Quantum Max Cut on a ring of 8 with a dangling site on each vertex

On 16 qubits, hᵢⱼ = (1 − SWAPᵢⱼ)/2 projects on a singlet. Bound the top eigenvalue λ of Σ hᵢⱼ over the 16 edges 1–2, 1–8, 1–9, 2–3, 2–10, 3–4, 3–11, 4–5, 4–12, 5–6, 5–13, 6–7, 6–14, 7–8, 7–15, 8–16.

Bounds are rounded outwards (lower ones down, upper ones up). Percentages come from the printed bounds, and the share of λ that the matching achieves is rounded down.

Any state's score bounds λ from below. A maximum cut, {1,3,5,7,10,12,14,16} | {2,4,6,8,9,11,13,15}, takes every edge, and scores 16/2 as a product state. Singlets on the matching 1–9, 2–10, 3–11, 4–12, 5–13, 6–14, 7–15, 8–16 leave 1/4 on the other edges, and score 8 + 8/4 = 10.

From above, a star of d edges has Σh ≤ (d+1)/2, so the positive parts of 2⟨h⟩ − 1 form a fractional matching. Its dual, yᵢ + yⱼ ≥ 1 with y = 1 on {1…8} (0 elsewhere), gives λ ≤ (16 + 8)/2 = 12.

Squares of Hermitian operators are nonnegative, and expand by h² = h and {hᵢⱼ, hᵢₖ} = (hᵢⱼ + hᵢₖ − hⱼₖ)/2. Images are under the 16 symmetries generated by (2 8)(3 7)(4 6)(10 16)(11 15)(12 14) and (1 2 3 4 5 6 7 8)(9 10 11 12 13 14 15 16).
  (9 − 3(h₁,₂ + h₁,₈) − 7h₁,₉)² = 81 − 30(h₁,₂ + h₁,₈) − 56h₁,₉ − 4.5h₂,₈ − 10.5(h₂,₉ + h₈,₉), weight 1, 8 images
  (10 − 3(h₁,₂ + h₁,₈) − 8h₁,₉)² = 100 − 34.5(h₁,₂ + h₁,₈) − 72h₁,₉ − 4.5h₂,₈ − 12(h₂,₉ + h₈,₉), weight 1, 8 images
The weighted sum is ≥ 0, with constant 8×81 + 8×100 = 1448. Dropping non-edges, each coefficient of −h should reach 129:
  8 edges like 1–2: 2×30 + 2×34.5 = 129
  8 edges like 1–9: 56 + 72 = 128, short by 1 each
Since h ≤ 1, λ ≤ (1448 + 8)/129 < 11.2869.

Diagonalization certifies 10.8770 ≤ λ ≤ 10.8771. Measured from the lower end, the stars are 10% off and these squares 3.8%. At level k of a hierarchy, a semidefinite program finds the best sum of squares of degree-k polynomials in Paulis or swaps:
  Pauli level 1 (13 moments): λ ≤ 16.0001, 47% off
  swap level 1 (402 moments, 0.2 s): λ ≤ 10.9160, 0.36% off
  Pauli level 2 (402 moments, 0.8 s): λ ≤ 10.8962, 0.18% off
  swap level 1 plus products of two edges (919 moments, 2 s): λ ≤ 10.8790, 0.018% off

Uncertified ⟨h⟩ at swap level 1 (in brackets, the top eigenstate), for one edge of each symmetry class: 0.49 (0.47) on 1–2, 0.87 (0.89) on 1–9.

Total spin 8 scores 0. For each lower total spin S, the top eigenvalue, and its bound from swap level 1 with ⟨hS²⟩ = S(S+1)⟨h⟩ imposed:
  S = 7, irrep [15,1], dimension 16 − 1 = 15: x/2 ≈ 2.618, where x² − 6x + 4 = 0; bound 2.623
  S = 6, irrep [14,2], dimension 120 − 16 = 104: 5.051; bound 5.192
  S = 5, irrep [13,3], dimension 560 − 120 = 440: 7.058; bound 7.375
  S = 4, irrep [12,4], dimension 1820 − 560 = 1260: 8.433; bound 8.901
  S = 3, irrep [11,5], dimension 4368 − 1820 = 2548: 9.297; bound 9.918
  S = 2, irrep [10,6], dimension 8008 − 4368 = 3640: 9.942; bound 10.516
  S = 1, irrep [9,7], dimension 11440 − 8008 = 3432: 10.453; bound 10.820
  S = 0, irrep [8,8], dimension 12870 − 11440 = 1430: 10.877; bound 10.916
Only S = 0 has a bound reaching λ.

By the printed squares alone, the matching achieves 10/11.2869 ≥ 88.5% of λ.